The spin of six strongly repelling electrons on a seven-site cluster with 13 bonds

The seven sites have one orbital each, and the 13 bonds are 1–2–…–7, 1–6, 1–7, 2–5, 2–7, 3–6, 4–7 and 5–7. The Hamiltonian is H = −t Σ hᵢⱼ + U Σ nᵢ↑nᵢ↓, where hᵢⱼ = Σσ (c†ᵢσ cⱼσ + h.c.) hops along a bond. Here t = −1, so energies are in units of |t|.

This finite Hubbard model holds six electrons, and E(S) is its lowest energy with total spin S. Which spin does the ground state have at large U, and from which U on can that be proved?

Each U that suffices for the proof is rounded up, as are bounds marked ≤, and any U up to which a trial state wins is rounded down. Ratios and percentages come from the printed numbers.

The one-electron levels are −2.841939, −1.520438, −0.528424, 0, 0.300593, 0.760982 and 3.829226. The fully polarized state fills the lowest six, for an energy of −3.8292 at any U. There is one hole, and the product of the matrix elements −t is positive around every loop, so Nagaoka's theorem puts that state among the lowest at U = ∞. Let T be the hopping, P project on states with no doubly occupied site, and Q = 1 − P. At U = ∞ only PTP is left.

S | multiplets in P | in Q | lowest of T | lowest of PTP
0 | 35 | 455 | −9.7816 | −3.0576
1 | 63 | 525 | −9.2532 | −3.4470
2 | 35 | 105 | −7.4321 | −3.6396
3 | 7 | 0 | −3.8292 | −3.8292

The septet wins at U = ∞, and since that state feels no repulsion, its energy E* ≈ −3.8292 is an upper bound at every U. For another spin, let γ be the height of PTP above E*, and κ the depth of T below E*, so that Q(H − E*)Q ≥ U − κ. With B = QTP, the Schur complement shows that this spin lies above E* once U > κ + ‖B(PTP − E*)⁻¹B†‖, and more crudely once U > κ + ‖B‖²/γ. For S = 2 the crude value is about 3.6029 + 17.307/0.1896. Keeping all of QHQ gives the exact U at which the spin passes E*. Each value is rounded up and verified (0.3 s in all), and covers every larger U.

S | κ | γ | ‖B‖² | U that suffices: crude | with the resolvent | with all of QHQ
0 | 5.9524 | 0.7716 | 28.104 | 42.4 | 25 | 17.8
1 | 5.4240 | 0.3822 | 24.558 | 69.7 | 30 | 23.6
2 | 3.6029 | 0.1896 | 17.307 | 94.9 | 32.7 | 28.4

So the ground state is a septet for every U ≥ 28.4. The crude test asks for 3.3 times that, and the resolvent for 1.15 times. Trial states show where full polarization fails. Moving the top electron to the lowest orbital with its spin reversed gains 3.6029, and costs U times the double occupancy Σ⟨nᵢ↑⟩⟨nᵢ↓⟩ = 0.533×0.056 + 2×0.817×0.206 + 0.775×0.203 + 0.522×0.138 + 0.783×0.134 + 0.754×0.057 ≈ 0.744. A Gutzwiller factor g on the doubly occupied amplitudes trades one for the other.

g | ⟨T⟩ − E* ≤ | double occupancy ≤ | beats E* for U <
1 | −3.6029 | 0.74374 | 4.84
0.7 | −3.4203 | 0.58714 | 5.82
0.5 | −2.8909 | 0.42048 | 6.87
0.3 | −1.6937 | 0.20711 | 8.17
0.2 | −0.7850 | 0.10402 | 7.54
0.1 | 0.2652 | 0.02821 | never

The best state with one reversed spin beats E* up to U = 28.3. The threshold for full polarization therefore lies between 28.3 and 28.4. The table's best Gutzwiller state gets to 29% of the latter. Uncertified values of E(S) − E*, for the spins that depend on U, are:

U | S = 0 | S = 1 | S = 2
1 | −4.614 | −4.354 | −2.898
2 | −3.508 | −3.455 | −2.286
5 | −1.698 | −1.720 | −1.104
10 | −0.594 | −0.637 | −0.436
20 | 0.087 | −0.075 | −0.096
50 | 0.501 | 0.210 | 0.090
100 | 0.637 | 0.297 | 0.141

Other electron numbers N < 7 go the same way.

N | E* | other S | κ | γ | ‖B‖² | U with the resolvent | with all of QHQ
2 | −4.6884 (S = 0) | 1 | −0.3260 | 0.3260 | 0.00 | 0 | 0
3 | −5.7973 (S = 1/2) | 3/2 | −0.9065 | 0.9065 | 0.00 | 0 | 0
4 | −5.7347 (S = 1) | 0 | 2.9901 | 0.1312 | 22.16 | 77.2 | 71.4
4 | the same | 2 | −0.8439 | 0.8439 | 0.00 | 0 | 0
5 | −4.9646 (S = 3/2) | 1/2 | 4.2886 | 0.0110 | 24.22 | 808 | 802
5 | the same | 5/2 | −0.3744 | 0.3744 | 0.00 | 0 | 0